Hydrogen in a hard sphere with a cubic field, an electric field and a magnetic field

In atomic units and without spin, H = ½(p + A)² − 1/r − 0.004(x⁴ + y⁴ + z⁴ − 3x²y² − 3y²z² − 3z²x²) + 0.06z, with A = 0.1(−y, x, 0), in the continuum ball r < 4, with ψ = 0 at its wall. Enclose E, the lowest level with L_z ≡ 0 mod 4. Levels are counted within that sector.

Bounds are rounded outwards (lower ones and floors down, upper ones up). Gaps come from the printed numbers.

Split off U = −0.004(x⁴ + y⁴ + z⁴ − 3x²y² − 3y²z² − 3z²x²) + 0.06z + 0.005(x² + y²), which is at least −1.024 − 0.24 = −1.264 in the ball. The rest, including 0.1L_z, separates, and local energies bound its first levels:
level | orbital (m) | at least | with U = −1.264
1 | 1s | −0.4833 | −1.7473
2 | 2p (0) | 0.1435 | −1.1205
3 | 2s | 0.4202 | −0.8438
4 | 3d (0) | 0.6213 | −0.6427
5 | 4f (0) | 1.1430 | −0.1210
6 | 3p (0) | 1.2615 | −0.0025
7 | 5g (−4) | 1.3299 | 0.0659
8 | 5g (0) | 1.7299 | 0.4659

Try f = (4 − r)Y(0, 0), where Y(ℓ, m) are normalized spherical harmonics with Condon–Shortley signs.
  (x⁴ + y⁴ + z⁴ − 3x²y² − 3y²z² − 3z²x²)Y(0, 0) = r⁴[(√70/42)Y(4, 4) + (1/3)Y(4, 0) + (√70/42)Y(4, −4)], and ⟨r⁴⟩ = 640/21.
  zY(0, 0) = r[(√3/3)Y(1, 0)], and ⟨r⟩ = 2.
  (x² + y²)Y(0, 0) = r²[(2/3)Y(0, 0) − (2√5/15)Y(2, 0)], and ⟨r²⟩ = 32/7.
With ⟨½p²⟩ = 5/16 and ⟨1/r⟩ = 5/8, E ≤ 0.3125 − 0.625 + 8/525 ≤ −0.2972, and the variance is 0.1946. Temple's bound E ≥ ⟨H⟩ − variance/(ρ − ⟨H⟩) needs a floor ρ under level 2 but above ⟨H⟩, and −1.1205 is too low.

To raise it, replace U by sU − 1.264(1 − s), so that every level rises with s. A floor ρ for one level then stays valid at larger s. There, each negative root of (H − ρ)v = μ(H − ρ)²v in a basis gives a floor ρ + 1/μ for one of the levels below (Lehmann). With 263 polynomials, and each s chosen beforehand from their Ritz values:
s | floor used | new floors, from level 1 | seconds, given the matrices
0.3 | 0.4659 for level 8 | −1.3663, −0.7405, −0.4590, −0.2777, 0.2460, 0.3818, 0.4439 | 0.02
0.35 | 0.3818 for level 6 | −1.3029, −0.6777, −0.3949, −0.2171, 0.3066 | 0.02
0.75 | 0.3066 for level 5 | −0.7965, −0.1800, 0.1178, 0.2658 | 0.02
0.85 | 0.2658 for level 4 | −0.6701, −0.0571, 0.2459 | 0.02
1 | 0.2459 for level 3 | −0.4808, 0.1259 | 0.02
With ρ = 0.1259 as the floor for level 2, the single function f gives about −0.29726 − 0.1946/0.4232, so E ≥ −0.76. Four orthogonal functions, each normalized, do better:
function | row of H | row of H² | coefficient
(4 − r)Y(0, 0) | −0.297, 0.341, 0.074, 0 | 0.2830, 0.0272, 0.0101, 0.0413 | 10
(4 − r)(r − 2)Y(0, 0) | 0.341, 0.455, 0.049, 0.063 | 0.0272, 0.9916, 0.0848, 0.1753 | −1
r(4 − r)Y(1, 0) | 0.074, 0.049, 0.232, 0.321 | 0.0101, 0.0848, 0.2604, 0.9789 | −6
r(4 − r)(r − 5/2)Y(1, 0) | 0, 0.063, 0.321, 1.494 | 0.0413, 0.1753, 0.9789, 4.5970 | 1
That mixture has ⟨H⟩ ≈ −38.489/138 ≈ −0.279, ⟨H²⟩ ≈ 31.2532/138 ≈ 0.2265 and variance 0.149, so −0.65 ≤ E ≤ −0.27.

Lehmann's lower bound is Temple's for the best mixture. Here it and Ritz's upper bound use polynomials in r, x, y and z that vanish at the wall, and Δ ≈ 0.607 is the distance to level 2.
degree | functions | Lehmann from 0.1259 | Ritz | gap/Δ | seconds, given the matrices
1 | 1 | −0.76 | −0.29 | 0.77 | 0.003
2 | 3 | −0.67 | −0.43 | 0.40 | 0.003
3 | 6 | −0.560 | −0.474 | 0.14 | 0.003
4 | 10 | −0.490 | −0.479 | 0.018 | 0.003
5 | 17 | −0.4821 | −0.4806 | 0.0025 | 0.003
7 | 40 | −0.480797 | −0.480785 | 2.0e-5 | 0.004
9 | 77 | −0.4807905 | −0.4807867 | 6.3e-6 | 0.005
11 | 134 | −0.480786979 | −0.480786953 | 4.3e-8 | 0.01
The first floor, −1.1205, is below E itself.

The best function has ⟨x⁴ + y⁴ + z⁴ − 3x²y² − 3y²z² − 3z²x²⟩ ≈ 0.382 (f has 0), ⟨z⟩ ≈ −0.145 (f has 0) and ⟨x² + y²⟩ ≈ 1.50 (f has 3.05), and its largest weights are 0.99265 on Y(0, 0), 0.00688 on Y(1, 0), 2.0e-4 on Y(4, 0), 1.1e-4 on Y(2, 0) and 9.4e-5 on Y(4, −4) (uncertified).

Scaling the applied fields:
factor | steps in s | level 2's floor before | after | lower | upper
0.1 | 1 | 0.0171 | 0.1433 | −0.483240 | −0.483239
0.3 | 2 | −0.2357 | 0.1422 | −0.483033 | −0.483031
0.7 | 3 | −0.7413 | 0.1355 | −0.482019 | −0.482018
1 | 5 | −1.1205 | 0.1259 | −0.480787 | −0.480786
1.3 | 8 | −1.4997 | 0.1116 | −0.479238 | −0.479236